Anticommuting sets for eight Majorana fermions with nine couplings

The γᵢ are Hermitian, with γᵢγⱼ + γⱼγᵢ = 2δᵢⱼ, and act on 16 states, of both fermion parities. A string is a Hermitian product such as iγ₁γ₂, and squares to 1. Enclose the lowest eigenvalue E₀ of
  (a) H = −3iγ₁γ₇ − iγ₂γ₈ − 3γ₁γ₂γ₃γ₆ − γ₁γ₂γ₆γ₇ + γ₁γ₃γ₆γ₇ − 3γ₁γ₆γ₇γ₈ − 2γ₂γ₄γ₅γ₆ + 2γ₂γ₅γ₇γ₈ + 3γ₃γ₄γ₅γ₇
  (b) H = 2iγ₁γ₇ − 2iγ₂γ₈ + 2γ₁γ₂γ₃γ₆ + 2γ₁γ₂γ₆γ₇ + 2γ₁γ₃γ₆γ₇ + γ₁γ₆γ₇γ₈ − 2γ₂γ₄γ₅γ₆ + γ₂γ₅γ₇γ₈ + 2γ₃γ₄γ₅γ₇

Bounds are rounded outwards (lower ones down, upper ones up). Percentages come from the rounded numbers as printed.

(a) Giving each term its own lowest eigenvalue, E₀ ≥ −19. These terms anticommute:
  iγ₁γ₇ with γ₁γ₂γ₃γ₆, γ₂γ₅γ₇γ₈, γ₃γ₄γ₅γ₇
  iγ₂γ₈ with γ₁γ₂γ₃γ₆, γ₁γ₂γ₆γ₇, γ₁γ₆γ₇γ₈, γ₂γ₄γ₅γ₆
  γ₁γ₂γ₃γ₆ with γ₁γ₂γ₆γ₇, γ₁γ₃γ₆γ₇, γ₂γ₅γ₇γ₈, γ₃γ₄γ₅γ₇
  γ₁γ₂γ₆γ₇ with γ₁γ₃γ₆γ₇, γ₁γ₆γ₇γ₈, γ₃γ₄γ₅γ₇
  γ₁γ₃γ₆γ₇ with γ₁γ₆γ₇γ₈, γ₂γ₄γ₅γ₆, γ₂γ₅γ₇γ₈
  γ₁γ₆γ₇γ₈ with γ₂γ₄γ₅γ₆, γ₃γ₄γ₅γ₇
A sum Σ aP of mutually anticommuting strings squares to Σ a², so it is at least −√(Σ a²). Splitting the terms into such groups,
  −3γ₁γ₂γ₃γ₆ − 3iγ₁γ₇ + 3γ₃γ₄γ₅γ₇ ≥ −√(9 + 9 + 9) = −3√3
  −2γ₂γ₄γ₅γ₆ − iγ₂γ₈ − 3γ₁γ₆γ₇γ₈ ≥ −√(4 + 1 + 9) = −√14
  γ₁γ₃γ₆γ₇ + 2γ₂γ₅γ₇γ₈ ≥ −√(1 + 4) = −√5
  −γ₁γ₂γ₆γ₇ ≥ −1
and E₀ ≥ −1 − 3√3 − √5 − √14 ≥ −12.1739.

Putting a = ⟨P⟩ gives Σ⟨P⟩² ≤ 1 on any such set. These inequalities can be added with weights, even where the sets overlap. The weighted sets
  4 × {iγ₁γ₇, γ₁γ₂γ₃γ₆, γ₃γ₄γ₅γ₇}
  1 × {γ₁γ₂γ₃γ₆, γ₁γ₃γ₆γ₇, γ₂γ₅γ₇γ₈}
  4 × {iγ₁γ₇, γ₁γ₂γ₃γ₆, γ₂γ₅γ₇γ₈}
  3 × {γ₁γ₂γ₆γ₇, γ₁γ₆γ₇γ₈, γ₃γ₄γ₅γ₇}
  2 × {γ₁γ₃γ₆γ₇, γ₁γ₆γ₇γ₈, γ₂γ₄γ₅γ₆}
  3 × {iγ₂γ₈, γ₁γ₆γ₇γ₈, γ₂γ₄γ₅γ₆}
add up to 8⟨iγ₁γ₇⟩² + 3⟨iγ₂γ₈⟩² + 9⟨γ₁γ₂γ₃γ₆⟩² + 3⟨γ₁γ₂γ₆γ₇⟩² + 3⟨γ₁γ₃γ₆γ₇⟩² + 8⟨γ₁γ₆γ₇γ₈⟩² + 5⟨γ₂γ₄γ₅γ₆⟩² + 5⟨γ₂γ₅γ₇γ₈⟩² + 7⟨γ₃γ₄γ₅γ₇⟩² ≤ 17. By Cauchy–Schwarz, with each squared coupling divided by its coefficient in that sum,
  ⟨H⟩² ≤ 17·(9/8 + 1/3 + 9/9 + 1/3 + 1/3 + 9/8 + 4/5 + 4/5 + 9/7) = 16983/140,
so E₀ ≥ −11.0140.

For an upper bound, start from the uniform mixture with iγ₁γ₇ = iγ₆γ₈ = 1. With c = cos θ and s = sin θ, U = exp(iθG/2) has U†PU = cP + i·sPG if P anticommutes with G. Apply U in turn for
  G = γ₂γ₃γ₆γ₇, c₁ = 21/29, s₁ = −20/29
  G = iγ₁γ₂γ₄γ₅γ₇γ₈, c₂ = 4/5, s₂ = −3/5
  G = γ₁γ₃γ₄γ₅, c₃ = 12/13, s₃ = −5/13
  G = γ₁γ₂γ₅γ₈, c₄ = 12/13, s₄ = 5/13
Only products of the fixed strings have nonzero means in the starting state, so ⟨iγ₁γ₇⟩ = c₁c₃c₄ = 3024/4901, ⟨iγ₂γ₈⟩ = ⟨γ₁γ₂γ₆γ₇⟩ = ⟨γ₁γ₃γ₆γ₇⟩ = 0, ⟨γ₁γ₂γ₃γ₆⟩ = −s₁ = 20/29, ⟨γ₁γ₆γ₇γ₈⟩ = c₂c₃ = 48/65, ⟨γ₂γ₄γ₅γ₆⟩ = −s₂ = 3/5, ⟨γ₂γ₅γ₇γ₈⟩ = −c₁c₃s₄ = −1260/4901, ⟨γ₃γ₄γ₅γ₇⟩ = c₁s₃c₄ = −1260/4901. This gives ⟨H⟩ = −3·(3024/4901) − 3·(20/29) − 3·(48/65) − 2·(3/5) + 2·(−1260/4901) + 3·(−1260/4901) ≤ −8.6208.

Hence −11.0140 ≤ E₀ ≤ −8.6208, a gap of 28% of the trial energy's depth below the spectrum's mean (at 0). Numerically (uncertified) E₀ ≈ −10.2889, so the upper bound has 70% of the slack. In the numerical ground state the sets have Σ⟨P⟩² ≈ 0.90, 0.71, 0.86, 0.83, 0.93, 0.97. Equality in the bound would need, among other things, ⟨γ₃γ₄γ₅γ₇⟩ ≈ −0.66, ⟨γ₁γ₂γ₆γ₇⟩ ≈ 0.51 and ⟨γ₁γ₃γ₆γ₇⟩ ≈ −0.51, where that state has −0.59, 0.35 and −0.38.

(b) Term by term, E₀ ≥ −16. Grouping the terms,
  2γ₁γ₂γ₃γ₆ + 2iγ₁γ₇ + 2γ₃γ₄γ₅γ₇ ≥ −√(4 + 4 + 4) = −2√3
  −2γ₂γ₄γ₅γ₆ + 2γ₁γ₃γ₆γ₇ ≥ −√(4 + 4) = −2√2
  2γ₁γ₂γ₆γ₇ − 2iγ₂γ₈ + γ₁γ₆γ₇γ₈ ≥ −√(4 + 4 + 1) = −3
  γ₂γ₅γ₇γ₈ ≥ −1
and E₀ ≥ −4 − 2√2 − 2√3 ≥ −10.2926.

The weighted sets
  3 × {iγ₁γ₇, γ₁γ₂γ₃γ₆, γ₃γ₄γ₅γ₇}
  1 × {γ₁γ₂γ₃γ₆, γ₁γ₂γ₆γ₇, γ₃γ₄γ₅γ₇}
  3 × {iγ₂γ₈, γ₁γ₂γ₃γ₆, γ₁γ₂γ₆γ₇}
  1 × {γ₁γ₂γ₃γ₆, γ₁γ₃γ₆γ₇, γ₂γ₅γ₇γ₈}
  1 × {iγ₁γ₇, γ₁γ₂γ₃γ₆, γ₂γ₅γ₇γ₈}
  3 × {γ₁γ₃γ₆γ₇, γ₁γ₆γ₇γ₈, γ₂γ₄γ₅γ₆}
  1 × {iγ₂γ₈, γ₁γ₆γ₇γ₈, γ₂γ₄γ₅γ₆}
add up to 4⟨iγ₁γ₇⟩² + 4⟨iγ₂γ₈⟩² + 9⟨γ₁γ₂γ₃γ₆⟩² + 4⟨γ₁γ₂γ₆γ₇⟩² + 4⟨γ₁γ₃γ₆γ₇⟩² + 4⟨γ₁γ₆γ₇γ₈⟩² + 4⟨γ₂γ₄γ₅γ₆⟩² + 2⟨γ₂γ₅γ₇γ₈⟩² + 4⟨γ₃γ₄γ₅γ₇⟩² ≤ 13. By Cauchy–Schwarz,
  ⟨H⟩² ≤ 13·(4/4 + 4/4 + 4/9 + 4/4 + 4/4 + 1/4 + 4/4 + 1/2 + 4/4) = 3367/36,
so E₀ ≥ −9.6710.

For an upper bound, start from the uniform mixture with iγ₃γ₆ = iγ₁γ₇ = −1, iγ₂γ₈ = 1. Apply U in turn for
  G = γ₁γ₃γ₄γ₅, c₁ = 21/29, s₁ = 20/29
  G = γ₄γ₅γ₆γ₈, c₂ = 15/17, s₂ = −8/17
  G = iγ₂γ₃, c₃ = 24/25, s₃ = −7/25
  G = iγ₂γ₇, c₄ = 24/25, s₄ = −7/25
Then ⟨iγ₁γ₇⟩ = −c₁c₄ = −504/725, ⟨iγ₂γ₈⟩ = c₂c₃c₄ = 1728/2125, ⟨γ₁γ₂γ₃γ₆⟩ = c₂c₃s₄ = −504/2125, ⟨γ₁γ₂γ₆γ₇⟩ = c₂s₃ = −21/85, ⟨γ₁γ₃γ₆γ₇⟩ = −c₂c₃c₄ = −1728/2125, ⟨γ₁γ₆γ₇γ₈⟩ = ⟨γ₂γ₅γ₇γ₈⟩ = 0, ⟨γ₂γ₄γ₅γ₆⟩ = −s₂c₃c₄ = 4608/10625, ⟨γ₃γ₄γ₅γ₇⟩ = −s₁c₃c₄ = −2304/3625. This gives ⟨H⟩ = 2·(−504/725) − 2·(1728/2125) + 2·(−504/2125) + 2·(−21/85) + 2·(−1728/2125) − 2·(4608/10625) + 2·(−2304/3625) ≤ −7.7500.

Hence −9.6710 ≤ E₀ ≤ −7.7500, a gap of 25% of the trial energy's depth below the spectrum's mean (at 0). Numerically E₀ ≈ −8.9064, so the upper bound has 60% of the slack. In the ground state the sets have Σ⟨P⟩² ≈ 0.93, 0.72, 0.89, 0.66, 0.73, 0.94, 0.97. Equality in the bound would need, among other things, ⟨γ₂γ₅γ₇γ₈⟩ ≈ −0.67, ⟨γ₃γ₄γ₅γ₇⟩ ≈ −0.67 and ⟨γ₁γ₂γ₆γ₇⟩ ≈ −0.67, where that state has −0.32, −0.55 and −0.55.